Five electrons in a two-dimensional parabolic dot

N = 5 electrons have H = Σ½(pᵢ² + rᵢ²) + ΣV(rᵢⱼ) on ℝ², in oscillator units, with V = 0.5/r for each of ten pair distances r. The ratio of the oscillator length to the effective Bohr radius is thus 0.5. E is the ground-state energy.

Bounds are rounded outwards (lower ones down, upper ones up), and the constants in the Onsager bound in the safe direction. Gaps come from the printed numbers.

Filling shells gives 2 × 1 + 3 × 2 = 8 for V = 0, of which 7 is internal. Keeping fractions x of the internal kinetic energy and y of the trap leaves 7√(xy).

Tangent: convexity in r² gives 1/r ≥ 3/(2 × 2.05) − r²/(2 × 2.05³). Over 10 pairs that uses 5 × 0.5/2.05³ = 0.29019 of the trap, so E ≥ 1 + 7√0.70981 + 7.5/2.05, at least 10.55.

Pairs: give them 0.3 of the kinetic energy and 0.54 of the trap, as 0.6p²/5 + 0.54r²/10 + 0.5/r each. Its levels are certified to be at least 0.5861 if even and 0.6331 if odd, and the Young diagram [2²,1] allows the most even pairs, (10 − 2)/2 = 4. So E ≥ 1 + 7√(0.7 × 0.46) + 4 × 0.5861 + 6 × 0.6331 ≥ 11.11. Giving them everything, as Hall and Post do, yields 11.08.

Onsager: centre a countercharge 5 on the centre of mass, ρ = 0, with surface density ∝ √(2.95² − ρ²). In the plane its potential is at least 3.75π(1 − ρ²/17.405)/2.95, and its self-energy is 7.5π/2.95. Spreading each electron on a sphere of radius 2.95/√15 costs at most √15/2.95. As field energy is positive, ΣV + 0.22945 × ½Σρᵢ² ≥ 0.5 × (11.980 − 6.565) up to rounding, so E ≥ 1 + 7√0.77055 + 2.707, at least 9.85.

From above, average the C(4, 3) determinants of least quanta at internal frequency Ω. By relative quanta q, with 1/r in units of √(πΩ/2):
q | pairs | ⟨1/r⟩ | product
0 | 13/4 | 1 | 3.250
1 | 6 | 1/2 | 3.000
2 | 3/4 | 1/2 | 0.375
The sum is 6.625, so the energy is 1 + 3.5(Ω + 1/Ω) + 4.152√Ω, and Ω = 0.77 gives E ≤ 11.89.

Relative to the shift 11.89 − 8, the gaps are 34% for the tangent, 20% for pairs and 52% for Onsager, so 11.11 ≤ E ≤ 11.89.

For other N:
N | free | tangent point | tangent bound | radius | Onsager | Ω | upper
2 | 2 | 1.55 | 2.33 | 3.1 | 2.08 | 0.76 | 2.59
4 | 6 | 1.95 | 7.58 | 3 | 7.00 | 0.8 | 8.44
6 | 10 | 2.1 | 13.75 | 2.95 | 12.97 | 0.75 | 15.67
10 | 22 | 2.4 | 31.84 | 3.25 | 31.34 | 0.73 | 36.74